Quantum free energy of scalar vibrations on the maple-leaf lattice at T = 1/4

The infinite maple-leaf lattice has sites A to F in each cell (r₁,r₂). The bonds are A–B, A–C, A–D, A–E(0,−1), A–F(0,−1), B–C, B–D(−1,0), B–E(−1,0), B–F(0,−1), C–D, C–E(−1,0), C–F, D–E, D–F, E–F and their translates, where a bare letter means cell 0. Each site has one displacement u, with mass 4 on A and 1 on B, C, D, E, F. Bonds have energy ½κ(u − u′)², with κ = 1 on every bond. With ħ and Boltzmann's constant 1, bound W, the excess of the quantum over the classical free energy per mode.

Bounds are rounded outwards (lower ones down, upper ones up), and the gaps between them come from the printed numbers.

W is the mean of g = T ln(sinh y/y), y = 2√x, over the eigenvalues x = ω² of D, the matrix of force constants with each row divided by the mass of its site. As a sum of T ln(1 + x/ν²) over Matsubara frequencies ν, g(x) has derivatives of alternating sign. The absolute entries of D map the site weights (1, 2, 2, 2, 2, 2) to (15/4, 19, 19, 19, 19, 19), at most 19/2 times as much, so x ≤ 19/2.

Site A has five springs to mass 1, so Dᵢᵢ = 5/4 and (D²)ᵢᵢ = (5/4)² + 5×1/4 = 45/16.
Each of the five sites B, C, D, E and F has one spring to mass 4 and four springs to mass 1, so Dᵢᵢ = 5 and (D²)ᵢᵢ = 5² + 1/4 + 4×1 = 117/4.

For k = 0, 1, …, the moments mₖ = ⟨xᵏ⟩ begin 1, 35/8, 795/32, 19635/128, 505227/512, 13331235/2048, 358024059/8192. The means of (19/2 − x)xᵏ begin 41/8, 535/32, 10575/128, 240903/512, 5867391/2048, 148562871/8192.

A Gauss, Radau or Lobatto rule replaces the spectrum by a few weighted nodes with the same moments up to order K, fixing none, one or both ends of x's range as nodes. The others are the roots of a polynomial that is orthogonal under the weight which vanishes at those ends. The rule integrates a Hermite interpolant of g, whose remainder has one sign, so rules with a node at 0 give lower bounds and the others upper bounds.
K = 1: Lobatto gives (41/76) g(0) + (35/76) g(19/2), so W ≥ 0.420.
   Gauss gives g(35/8), so W ≤ 0.515.
K = 2: Radau gives (73/318) g(0) + (245/318) g(159/28), so W ≥ 0.483.
   Radau gives 0.8216 g(535/164) + (365/2046) g(19/2) ≈ 0.336 + 0.163, so W ≤ 0.499.
K = 3: Lobatto gives 0.1833 g(0) + 0.7422 g(2115/428) + 0.07446 g(19/2) ≈ 0 + 0.41947 + 0.06799, so W ≥ 0.4874.
   Gauss, from the roots of 292x² − 2289x + 2760, gives 0.40633 g(1.4884) + 0.59367 g(6.3507) ≈ 0.0861 + 0.4051, so W ≤ 0.4912.
K = 4: Radau, from the roots of 460x² − 4319x + 8397, gives 0.1107 g(0) + 0.39322 g(2.7492) + 0.49608 g(6.6400) ≈ 0 + 0.139876 + 0.349830, so W ≥ 0.48970.
   Radau, from the roots of 294700x² − 2109699x + 2131560, gives 0.35093 g(1.2174) + 0.62339 g(5.9414) + 0.02568 g(19/2) ≈ 0.06228 + 0.40484 + 0.02345, so W ≤ 0.49057.
K = 5: Lobatto, from the roots of 355260x² − 3080755x + 5225787, gives 0.093189 g(0) + 0.35223 g(2.3134) + 0.5438024 g(6.358393) + 0.010783 g(19/2) ≈ 0 + 0.108666 + 0.371410 + 0.009846, so W ≥ 0.48992.
   Gauss, from the roots of 37180x³ − 436015x² + 1360122x − 821640, gives 0.247627 g(0.791255) + 0.35298 g(4.0646) + 0.3993924 g(6.871285) ≈ 0.029772 + 0.171584 + 0.288824, so W ≤ 0.49018.

Gaps are relative to the last row's midpoint, W ≈ 0.490, and K = 9 is skipped.
K | W ≥ | W ≤ | gap/W
6 | 0.490065 | 0.490136 | 0.014%
7 | 0.490082 | 0.490105 | 0.0047%
8 | 0.4900959 | 0.4901013 | 0.0011%
10 | 0.49009842 | 0.49009891 | 0.00010%
These rules and 20 exact moments took 0.2 s. The Wigner–Kirkwood series begins 35/48 − 53/96 + 187/216 − 168409/100800 ≈ −0.6279, with growing terms from the second on. At K = 8, knowing only x ≤ 19 gives W ≤ 0.4901026, and having no ceiling W ≤ 0.4901041, which multiply the gap by 1.2 and 1.5.

Doubling the mass of every B changes the moments to 1, 95/24, 2017/96, 47375/384, 1167169/1536, …, and K = 10 then gives 0.45169657 ≤ W′ ≤ 0.45169702. The reduced isotopic partition-function ratio r per B has ln r = 6(W − W′)/T, so 0.921633 ≤ ln r ≤ 0.921657, where Bigeleisen and Mayer's first-order formula gives 1.67.